Bose–Hubbard model on the diamond lattice at fixed chemical potential: moment bootstrap

Each site of the infinite diamond lattice holds any number of bosons, n = b†b. A site has 4 neighbours.
H = −Σ_⟨ij⟩ (b_i†b_j + h.c.) + 3 Σ n_i(n_i − 1) − (3/2) Σ n_i.
Bound e, the lowest energy per site over all particle numbers.

Bounds and proved ranges are rounded outwards (lower ends down, upper ends up). Gaps come from the rounded bounds.

For a first lower bound, dropping (b_i − b_j)†(b_i − b_j) ≥ 0 from every bond leaves 3n(n − 1) − (11/2)n on each site. For n = 0, 1, 2, … this convex function starts 0, −11/2, −5, 3/2, so e ≥ −11/2.

Trial states give the upper bounds −3.571 from a mean-field product with ⟨n⟩ = 1.19 and |⟨b⟩| = 1.01; −3.603 from a product of clusters of 4 sites.

The bootstrap works with the moments of a large periodic lattice's ground state, which stays a ground state when averaged over the space group, complex conjugation and the global phase. Let 1 be a neighbour of site 0, and average over the choices. Then
e = −(3/2)⟨n⟩ + 3⟨b†²b²⟩ − 4⟨b₀†b₁⟩.
Minimizing this under constraints that the ground state obeys gives a lower bound. For any operators O, the matrix ⟨O†O′⟩ is positive (positivity), and ⟨[H, O]⟩ = 0 (stationarity). As no O can lower the energy, the matrix G(O, O′) = ½⟨O†[H, O′] + O′†[H, O]⟩ is positive too (stability). For example,
G(b, b) = (3/2)⟨n⟩ − 6⟨b†²b²⟩ + 4⟨b₀†b₁⟩
G(b†, b†) = −3/2 + (21/2)⟨n⟩ + 6⟨b†²b²⟩ − 4⟨b₀†b₁⟩
G(n, n) = 4⟨b₀†b₁⟩
G(b², b²) = −3⟨b†²b²⟩ − 12⟨b†³b³⟩ + 8⟨b₀†²b₀b₁⟩
G(b†b², b†b²) = −(9/2)⟨b†²b²⟩ − (33/2)⟨b†³b³⟩ − 6⟨b†⁴b⁴⟩ + 8⟨b₀†²b₀b₁⟩ + 4⟨b₀†³b₀²b₁⟩
G(b†², b†²) = 6 + 84⟨n⟩ + 75⟨b†²b²⟩ + 12⟨b†³b³⟩ − 16⟨b₀†b₁⟩ − 8⟨b₀†²b₀b₁⟩
G(b, b†b²) = −(9/2)⟨b†²b²⟩ − 6⟨b†³b³⟩ + 4⟨b₀†²b₀b₁⟩

The first rung is positivity for the operators 1, b₀², b₀³, and b, b† and n on site 0 and its 4 neighbours. Later rungs add stationarity and stability, which grow with the moments in use, and these groups of operators with their adjoints (not counting any that the first rung has):
hops (8 operators): b_i†b_j, n_j on bonds at site 0
far (24 operators): b within two steps
two-step (36 operators): b_i†b_k for two-step paths that contain site 0
cubics (42 operators): b_i, n_i b_i, n_i b_j, b_i†b_j² on the hops' bonds
pairs (17 operators): b_i², b_i b_j there
quartics (25 operators): b_i†²b_i², b_i†²b_i b_j, n_i n_j there
integers: ⟨O†(n₀ − m)(n₀ − m − 1)O′⟩ is positive, for m = 0…3 and O of degree 2 or less
Each dual certificate is checked in interval arithmetic. Its residual is controlled by a priori bounds ⟨b†ᵏbᵏ⟩ ≤ 2.0, 1.8, 1.7, 2.0, … for k = 1, 2, …, which follow from G(bᵏ, bᵏ) ≥ 0.

Each row keeps the earlier constraints. Where there was a choice, the first column shows the gap that each candidate would leave, and the best was taken. Gaps to −3.603 are relative to the size of the best trial state's hopping energy, which is 4.11.
gap if added | added | moments | largest matrix | e ≥ | gap | seconds (other candidates excluded)
– | first rung | 7 | 6 | −6.021 | 59% | 0.02
– | stationarity and stability | 11 | 6 | −6.021 | 59% | 0.02
hops 14%, far 59%, two-step 30%, cubics 17%, pairs 59%, quartics 45%, integers 46% | hops | 32 | 14 | −4.173 | 14% | 0.05
far 14%, two-step 10%, cubics 9.3%, pairs 11%, quartics 8.4%, integers 14% | quartics | 73 | 39 | −3.950 | 8.4% | 0.08
far 8.4%, two-step 5.9%, cubics 7.7%, pairs 8.4%, integers 8.1% | two-step | 129 | 75 | −3.844 | 5.9% | 0.2
far 5.4%, cubics 5.3%, pairs 5.7%, integers 5.8% | cubics | 193 | 75 | −3.821 | 5.3% | 0.4
far 4.3%, pairs 5.3%, integers 5.3% | far | 245 | 75 | −3.778 | 4.3% | 0.7
pairs 4.2%, integers 4.2% | integers | 251 | 75 | −3.777 | 4.2% | 1
– | pairs | 251 | 75 | −3.777 | 4.2% | 0.9
The last rung has 28 stationarity equations. Its gap is 9.3%* without quartics, 7.9% without stability, 5.5% without two-step, 5.3% without cubics, 5.3% without far, 5.3% without hops, 4.4% without stationarity and still 4.2% without integers or without pairs. An asterisk means that the solver stalled short of the optimum, and the entry is the best that was certified with those constraints or some of them.

Some optimal moments of the first and last rungs follow. They are uncertified, and quantities at an optimum use their unrounded values. Extremizing a moment on the last rung, with the energy held below the best trial state's, proves a range for it. A dash marks a first-rung moment that isn't in e.
moment | first rung | last rung | proved range
⟨n⟩ | 1.42 | 1.22 | 1.10 to 1.31
⟨b†²b²⟩ | 0.59 | 0.76 | 0.55 to 0.90
⟨b₀†b₁⟩ | 1.42 | 1.06 | 0.90 to 1.13
⟨n₀n₁⟩ | – | 1.40 | 1.13 to 1.61
⟨b†³b³⟩ | – | 0.22 | 0.12 to 0.29
At the last optimum, G(b, b†b²)² ≤ G(b, b) G(b†b², b†b²) reads 0.992² ≤ 1.50 × 1.83. The density is strictly between 1 and 2, which excludes a Mott insulator of integer filling. In all, −3.777 ≤ e ≤ −3.603. Fitted to the last rung's moments, the operator A ≈ b₀ + 0.75n₀b₀ − 0.39 Σ_j b_j + 0.033n₀ Σ_j b_j − 0.068 Σ_j n_j b_j has ⟨A†A⟩ = 0.0029 before rounding, against 1.2 for its first term alone, so its square is a nearly tight constraint.

With stationarity, stability, hops, quartics and two-step added, at other chemical potentials:
coefficient of Σ n | e ≥ | trial state's e | ⟨n⟩
3/2 | −1.01 | −0.83 | 0.41 to 0.81
0 | −2.23 | −2.00 | 0.66 to 1.09
−3 | −5.87 | −5.59 | 1.19 to 1.62
−9/2 | −8.29 | −7.98 | 1.46 to 1.89